An organic radical with 11 nuclei, in a field

An electron spin 1/2 has H = 800 Sᶻ + Σ A S·I (model values, MHz) with 1 × ¹H (I = 1/2, A = 20), 4 × ¹H (I = 1/2, A = −3), 1 × ¹³C (I = 1/2, A = −5), 2 × ¹⁴N (I = 1, A = −12) and 3 × ¹⁴N (I = 1, A = −50). Bound the lowest energy E at M = Sᶻ + Σ Iᶻ = −7/2, −1/2 and 11/2.

Bounds are rounded outwards (lower ones down, upper ones up), and the pieces' minima and the coefficients in Hψ/ψ are rounded down. Gains and percentages come from the printed bounds.

A star of bonds has no sign problem, so by Perron–Frobenius each group's total spin K is maximal in the lowest state, K = (1/2, 2, 1/2, 2, 3). Give each a piece A S·K + βSᶻ − μm, with m = Sᶻ + Kᶻ. These sum to H − μM if Σβ = 800 + 4μ, and then E ≥ μM + the sum of their minima. Their lower Breit–Rabi levels are −A/4 − μm − ½√(A²(K+½)² + 2Aβm + β²), or AK/2 ± β/2 − μm in the stretched states m = ±(K+½). With μ = 0, β = (800, 0, 0, 0, 0) gives E ≥ −405.125 − 3.000 − 1.250 − 12.000 − 75.000 = −496.375 at every M.

Barta's bound is E ≥ min Hψ/ψ for any ψ > 0, with the off-diagonal elements made negative. View a group as 2K qubits with n up, and take ψ = Π zⁿ. To the diagonal energy, flip-flops add −Σ|A|z(2K − n)/2 with the electron up, and −Σ|A|n/(2z) with it down.

M = −7/2. The basis state Sᶻ = −1/2, Kᶻ = (1/2, 2, −1/2, −2, −3) gives E ≤ −(800 + 20×1/2 − 3×2 + 5×1/2 + 12×2 + 50×3)/2 = −490.25. With μ = 1.525 the minima are:
  A = 20, β = 591.93, at m = 0: −5 − ½√(20² + 591.93²) ≥ −301.134
  A = −3, β = 187.76, at m = 3/2: 0.75 − 2.2875 − ½√(7.5² − 1689.84 + 187.76²) ≥ −93.217
  A = −5, β = 5.44, at m = −1 (stretched): −1.25 − 2.72 + 1.525 ≥ −2.445
  A = −12, β = 9.7, at m = −3/2: 3 + 2.2875 − ½√(30² + 349.2 + 9.7²) ≥ −13.038
  A = −50, β = 11.27, at m = −7/2 (stretched): −75 − 5.635 + 5.3375 ≥ −75.298
So E ≥ −301.134 − 93.217 − 2.445 − 13.038 − 75.298 − 5.3375 = −490.4695. With z = (49.14, 49.07, 2.427, 1.324, 1.062), Hψ/ψ is at least:
  electron up, Σn = 4: −496.714 + 501.4n₁ + 72.105n₂ + 3.567n₃ + 1.944n₄ + 1.55n₅, least at (0, 0, 0, 0, 4): −490.514
  electron down, Σn = 5: −486.25 − 10.204n₁ + 1.469n₂ + 1.469n₃ + 1.468n₄ + 1.459n₅, least at (1, 0, 0, 0, 4): −490.618
So E ≥ −490.618 by Barta. Diagonalizing 100 states certifies [−490.378540, −490.378539], with ⟨Kᶻ⟩ ≈ (0.50, 2.00, −0.50, −2.00, −3.00).

M = −1/2. The basis state Sᶻ = −1/2, Kᶻ = (1/2, 2, 1/2, 0, −3) gives E ≤ −(800 + 20×1/2 − 3×2 − 5×1/2 + 50×3)/2 = −475.75. With μ = 5.8 the minima are:
  A = 20, β = 256, at m = 0: −5 − ½√(20² + 256²) ≥ −133.391
  A = −3, β = 81, at m = 3/2: 0.75 − 8.7 − ½√(7.5² − 729 + 81²) ≥ −46.318
  A = −5, β = 63, at m = 0: 1.25 − ½√(5² + 63²) ≥ −30.350
  A = −12, β = 372, at m = −1/2: 3 + 2.9 − ½√(30² + 4464 + 372²) ≥ −183.671
  A = −50, β = 51.2, at m = −7/2 (stretched): −75 − 25.6 + 20.3 ≥ −80.300
So E ≥ −133.391 − 46.318 − 30.350 − 183.671 − 80.300 − 2.9 = −476.93. With z = (23.42, 27.04, 23.4, 16.57, 1.291), Hψ/ψ is at least:
  electron up, Σn = 7: −560.02 + 244.2n₁ + 39.06n₂ + 56n₃ + 93.42n₄ + 7.275n₅, least at (0, 1, 0, 0, 6): −477.31
  electron down, Σn = 8: −486.25 − 10.427n₁ + 1.444n₂ + 2.393n₃ + 5.637n₄ + 5.635n₅, least at (1, 4, 1, 0, 2): −477.238
So E ≥ −477.31 by Barta. Diagonalizing 176 states certifies [−476.17652, −476.17651], with ⟨Kᶻ⟩ ≈ (0.50, 2.00, 0.50, −0.004, −3.00).

M = 11/2. The basis state Sᶻ = −1/2, Kᶻ = (1/2, 2, 1/2, 2, 1) gives E ≤ −(800 + 20×1/2 − 3×2 − 5×1/2 − 12×2 − 50×1)/2 = −363.75. With μ = 26 the minima are:
  A = 20, β = 73, at m = 0: −5 − ½√(20² + 73²) ≥ −42.846
  A = −3, β = 32, at m = 3/2: 0.75 − 39 − ½√(7.5² − 288 + 32²) ≥ −52.324
  A = −5, β = 29, at m = 0: 1.25 − ½√(5² + 29²) ≥ −13.464
  A = −12, β = 107, at m = 3/2: 3 − 39 − ½√(30² − 3852 + 107²) ≥ −82.090
  A = −50, β = 663, at m = 1/2: 12.5 − 13 − ½√(175² − 33150 + 663²) ≥ −331.047
So E ≥ −42.846 − 52.324 − 13.464 − 82.090 − 331.047 + 143 = −378.771. With z = (21.95, 154, 92.8, 39.25, 10.18), Hψ/ψ is at least:
  electron up, Σn = 13: −3358.25 + 229.5n₁ + 229.5n₂ + 229.5n₃ + 229.5n₄ + 229.5n₅, least at (1, 4, 1, 4, 3): −374.75
  electron down, Σn = 14: −486.25 − 10.456n₁ + 1.49n₂ + 2.473n₃ + 5.847n₄ + 22.544n₅, least at (1, 4, 1, 4, 4): −374.709
So E ≥ −374.75 by Barta. Diagonalizing 38 states certifies [−374.0540, −374.0539], with ⟨Kᶻ⟩ ≈ (0.50, 2.00, 0.50, 2.00, 0.99).

Each bound's distance from the upper end of E's enclosure, relative to that end's gain below the basis state. The last two bounds optimize a log ψ that is quadratic in the n's:
M | gain | pieces | Barta | quadratic, lower | quadratic, upper
−7/2 | 0.128539 | 71% | 186% | −490.3806 (1.6%) | −490.378531 (<0.01%)
−1/2 | 0.42651 | 177% | 266% | −476.217 (9.5%) | −476.17578 (0.17%)
11/2 | 10.3039 | 46% | 6.8% | −374.120 (0.64%) | −374.0538 (<0.01%)